Eleven impenetrable particles of unequal masses

Point particles of masses 2, 4, 2, 2, 3, 4, 4, 3, 3, 2 and 4 keep that order in a hard box of length 1. H = −Σ(1/mᵢ)∂ᵢ², and ψ vanishes at every contact, so this is a billiard in an 11-simplex. Bound its ground energy E, in units of π².

Bounds are rounded outwards (lower ones down, upper ones up). Percentages come from the printed bounds.

Equal masses m are free fermions with E = 506/m, and adding mass lowers E, so 253/2 ≤ E ≤ 253.

Let s₀, …, s₁₁ be the gaps. Their product φ is positive, and its local energy Hφ/φ, whose minimum is a lower bound (Barta), is 1/(s₀s₁) + 1/(2s₁s₂) + 1/(s₂s₃) + 1/(s₃s₄) + 2/(3s₄s₅) + 1/(2s₅s₆) + 1/(2s₆s₇) + 2/(3s₇s₈) + 2/(3s₈s₉) + 1/(s₉s₁₀) + 1/(2s₁₀s₁₁). Apply AM–GM with the weights (8, 3, 6, 6, 5, 4, 4, 5, 5, 6, 6)/58. The resulting monomial is least at s = (8, 11, 9, 12, 11, 9, 8, 9, 10, 11, 12, 6)/116, so π²E ≥ 8×58³/(6⁶·8¹⁶·9²⁷·10¹⁰·11³³·12⁴⁵·15¹⁵·16¹⁶·24⁶)^(1/58), or E ≥ 110.6.

Dropping the kinetic energy of every (k + 1)-th particle turns it into a wall that may stand anywhere. A block between walls costs e/length², and by Hölder the blocks together cost at least (Σ∛e)³. Unequal blocks are triangles and tetrahedra, certified by finite elements. Their e and all cube roots are rounded down.

k | frozen particles | blocks' masses and e | cost
1 | 1, 3, 5, 7, 9, 11 | (4) 1/4; (2) 1/2; (4) 1/4; (3) 1/3; (2) 1/2 | (0.629 + 0.793 + 0.629 + 0.693 + 0.793)³ ≥ 44.24
1 | 2, 4, 6, 8, 10 | (2) 1/2; (2) 1/2; (3) 1/3; (4) 1/4; (3) 1/3; (4) 1/4 | (0.793 + 0.793 + 0.693 + 0.629 + 0.693 + 0.629)³ ≥ 75.68
2 | 1, 4, 7, 10 | (4, 2) 1.821; (3, 4) 1.450; (3, 3) 5/3; (4) 1/4 | (1.221 + 1.131 + 1.185 + 0.629)³ ≥ 72.30
2 | 2, 5, 8, 11 | (2) 1/2; (2, 2) 5/2; (4, 4) 5/4; (3, 2) 2.062 | (0.793 + 1.357 + 1.077 + 1.272)³ ≥ 91.06
2 | 3, 6, 9 | (2, 4) 1.821; (2, 3) 2.062; (4, 3) 1.450; (2, 4) 1.821 | (1.221 + 1.272 + 1.131 + 1.221)³ ≥ 113.7
3 | 1, 5, 9 | (4, 2, 2) 5.629; (4, 4, 3) 3.888; (2, 4) 1.821 | (1.778 + 1.572 + 1.221)³ ≥ 95.50
3 | 2, 6, 10 | (2) 1/2; (2, 2, 3) 6.125; (4, 3, 3) 4.237; (4) 1/4 | (0.793 + 1.829 + 1.618 + 0.629)³ ≥ 115.4
3 | 3, 7, 11 | (2, 4) 1.821; (2, 3, 4) 4.953; (3, 3, 2) 5.427 | (1.221 + 1.704 + 1.757)³ ≥ 102.6
3 | 4, 8 | (2, 4, 2) 5.861; (3, 4, 4) 3.888; (3, 2, 4) 4.873 | (1.802 + 1.572 + 1.695)³ ≥ 130.2

Each particle moves in k of its k + 1 rows, so E ≥ 44.24 + 75.68 ≥ 119.9, E ≥ (72.30 + 91.06 + 113.7)/2 ≥ 138.5 and E ≥ (95.50 + 115.4 + 102.6 + 130.2)/3 ≥ 147.9. From above, try Πsᵃ, with a power a for each gap.

gap | adjacent Σ1/m | a | Σ(1/m)/(2a − 1) | mean s
s₀ | 1/2 | 5/4 | 1/3 | 3.5/46.5 = 0.075
s₁ | 1/2 + 1/4 = 3/4 | 3/2 | 3/8 | 4/46.5 = 0.086
s₂ | 1/4 + 1/2 = 3/4 | 3/2 | 3/8 | 4/46.5 = 0.086
s₃ | 1/2 + 1/2 = 1 | 7/4 | 2/5 | 4.5/46.5 = 0.097
s₄ | 1/2 + 1/3 = 5/6 | 3/2 | 5/12 | 4/46.5 = 0.086
s₅ | 1/3 + 1/4 = 7/12 | 3/2 | 7/24 | 4/46.5 = 0.086
s₆ | 1/4 + 1/4 = 1/2 | 5/4 | 1/3 | 3.5/46.5 = 0.075
s₇ | 1/4 + 1/3 = 7/12 | 3/2 | 7/24 | 4/46.5 = 0.086
s₈ | 1/3 + 1/3 = 2/3 | 3/2 | 1/3 | 4/46.5 = 0.086
s₉ | 1/3 + 1/2 = 5/6 | 3/2 | 5/12 | 4/46.5 = 0.086
s₁₀ | 1/2 + 1/4 = 3/4 | 3/2 | 3/8 | 4/46.5 = 0.086
s₁₁ | 1/4 | 1 | 1/4 | 3/46.5 = 0.065

With Σ(2a + 1) = 46.5 and the fourth column's sum, Dirichlet's integral gives π²E ≤ 45.5×44.5×(503/120)/4. A polynomial factor improves on it:

degree | terms | E ≤ | excess over 147.9 | time
0 | 1 | 215.0 | 45% | 8 ms
1 | 12 | 213.9 | 45% | 10 ms
2 | 78 | 197.6 | 34% | 20 ms
3 | 364 | 193.9 | 31% | 0.3 s

So 147.9 ≤ E ≤ 193.9, where the lower bound is that of k = 3. The last trial state has the mean gaps (0.075, 0.087, 0.088, 0.098, 0.091, 0.081, 0.076, 0.081, 0.084, 0.090, 0.087, 0.062).